Building a superpotential for a sum of two powers in two dimensions, one function at a time

In the continuum in two dimensions, H = −∇² + V(r) (ħ = 1, mass ½), with V(r) = r² + 15√r. Bound the lowest level E with m = 0 and with |m| = 2 by factorizing H. Errors are relative to the kinetic energy.

Bounds are rounded outwards (lower ones down, upper ones up). Errors come from the printed numbers, unless stated otherwise.

For m = 0 and any φ(r), let A = d/dr − 1/(2r) + φ. On reduced radial functions H = A†A + L, where L = V + φ′ + φ/r − φ², so E ≥ inf L (Barta), as A†A ≥ 0. If the solution of Au = 0 has a finite norm and energy, it gives the upper bound ⟨L⟩. Maximizing inf L is a convex problem. Of 34 candidate terms, each step adds the one that does best and can be rounded and proved in interval arithmetic, with near ties going to the shorter formula. A few of the others, picked by rank, are compared with it, using unrounded and uncertified optima. The tables give each step's bounds, L at a few radii, and the time to round and prove the lower bound. Errors are measured from the middle of the node count's interval.

1. Alone, √r leaves an error of 19%. Using √(0.1 + r) instead would make it 1.6 times as large, and using r e^(−r) instead would make it 2.2 times as large. With φ = 2.5√r, L = 3.75/√r + 15√r − 6.25r + r² ≥ 13.03, tightest at r ≈ 0.49. Here u = √r exp(−5r^(3/2)/3).
2. Adding r e^(−0.5r) removes 81% of the error. That gain would be 99% as large with r/√(0.01 + r²), under 1% with e^(−r) and under 1% with 1/r. With φ = √r + 2.44r e^(−0.5r), L = 1.5/√r + 15√r − r + r² + 4.88e^(−0.5r) − 1.22r e^(−0.5r) − 4.88r^(3/2) e^(−0.5r) − 5.9536r²e^(−r) ≥ 13.49, tightest at r ≈ 0.20 and 0.79. Here u = √r exp(−2r^(3/2)/3 + 9.76e^(−0.5r) + 4.88r e^(−0.5r)).
3. Adding r/√(1 + r²) removes 65% of the error. That gain would be 81% as large with r e^(−5r), under 1% with e^(−r) and under 1% with 1/√r. With φ = 0.4√r + 8.76r e^(−0.5r) − 4.588r/√(1 + r²), L = 0.6/√r + 15√r − 0.16r + r² − 9.176/√(1 + r²) + 3.6704r^(3/2)/√(1 + r²) + 17.52e^(−0.5r) − 4.38r e^(−0.5r) − 7.008r^(3/2) e^(−0.5r) − 21.049744r²/(1 + r²) + 80.38176r²e^(−0.5r)/√(1 + r²) + 4.588r²/(1 + r²)^(3/2) − 76.7376r²e^(−r) ≥ 13.56, tightest at r ≈ 0.10 and 0.48.

A validated node count gives 13.59809 < E < 13.59810, with a kinetic energy near 2.93.
step | lower | error | upper | error | L(0.04) | L(0.22) | L(0.47) | L(0.82) | L(1) | time
1 | 13.03 | 19% | 13.627 | 0.99% | 21.50 | 13.70 | 13.04 | 13.27 | 13.50 | 20 ms
2 | 13.49 | 3.7% | 13.6007 | 0.089% | 15.15 | 13.51 | 13.56 | 13.50 | 13.57 | 40 ms
3 | 13.56 | 1.3% | 17579 | 600000% | 13.784 | 13.578 | 13.561 | 13.563 | 13.608 | 0.1 s

Refitting without one term multiplies the final unrounded error by 20 (√r), 3.2 (r e^(−0.5r)) and 2.6 (r/√(1 + r²)). At step 3 the dual optimum (uncertified), the lowest-energy distribution that these terms can't rule out, puts probabilities 0.16, 0.50 and 0.34 at r ≈ 0.10, 0.49 and 0.74. Its ⟨r⟩ ≈ 0.513 and ⟨V⟩ ≈ 10.7 compare with the true 0.515 and 10.7.

For |m| = 2, L = V + φ′ + 5φ/r − φ².

1. Alone, √r leaves an error of 7.6%. Using √(0.2 + r) instead would make it 1.4 times as large, and using r e^(−0.5r) instead would make it 1.9 times as large. With φ = 2.2√r, L = 12.1/√r + 15√r − 4.84r + r² ≥ 23.1, tightest at r ≈ 1.2. Here u = r^(5/2) exp(−22r^(3/2)/15).
2. Adding r/(25 + r²) removes 94% of the error. That gain would be about as large with r/√(25 + r²). With φ = 1.03√r + 26.68r/(25 + r²), L = 5.665/√r + 15√r − 1.0609r + r² + 160.08/(25 + r²) − 54.9608r^(3/2)/(25 + r²) − 765.1824r²/(25 + r²)² ≥ 23.505, tightest at r ≈ 0.77 and 1.5. Here u = r^(5/2) (25 + r²)^(−13.34) exp(−103r^(3/2)/150).
3. Adding r e^(−0.04r²) removes 33% of the error. That gain would be 52% as large with r. With φ = 1.06√r + 82r/(25 + r²) − 2.2413r e^(−0.04r²), L = 5.83/√r + 15√r − 1.1236r + r² − 13.4478e^(−0.04r²) + 4.751556r^(3/2) e^(−0.04r²) + 0.179304r²e^(−0.04r²) − 5.02342569r²e^(−0.08r²) + 492/(25 + r²) − 173.84r^(3/2)/(25 + r²) + 367.5732r²e^(−0.04r²)/(25 + r²) − 6888r²/(25 + r²)² ≥ 23.513, tightest at r ≈ 0.85 and 1.6.

A validated node count gives 23.528983 < E < 23.528984, with a kinetic energy near 5.67.
step | lower | error | upper | error | L(0.4) | L(0.81) | L(1.2) | L(1.6) | L(2) | time
1 | 23.1 | 7.6% | 23.557 | 0.49% | 26.84 | 23.68 | 23.11 | 23.36 | 24.09 | 10 ms
2 | 23.505 | 0.42% | 23.52950 | 0.0091% | 23.796 | 23.506 | 23.516 | 23.508 | 23.617 | 60 ms
3 | 23.513 | 0.28% | 23.52912 | 0.0024% | 23.871 | 23.514 | 23.519 | 23.513 | 23.554 | 0.1 s

At step 3 the dual optimum (uncertified), the lowest-energy distribution that these terms can't rule out, puts probabilities 0.51 and 0.49 at r ≈ 0.828 and 1.59. Its ⟨r⟩ ≈ 1.20 and ⟨V⟩ ≈ 17.8 compare with the true 1.21 and 17.9.

These factorizations alone put the excitation energy between 9.912 and 9.970.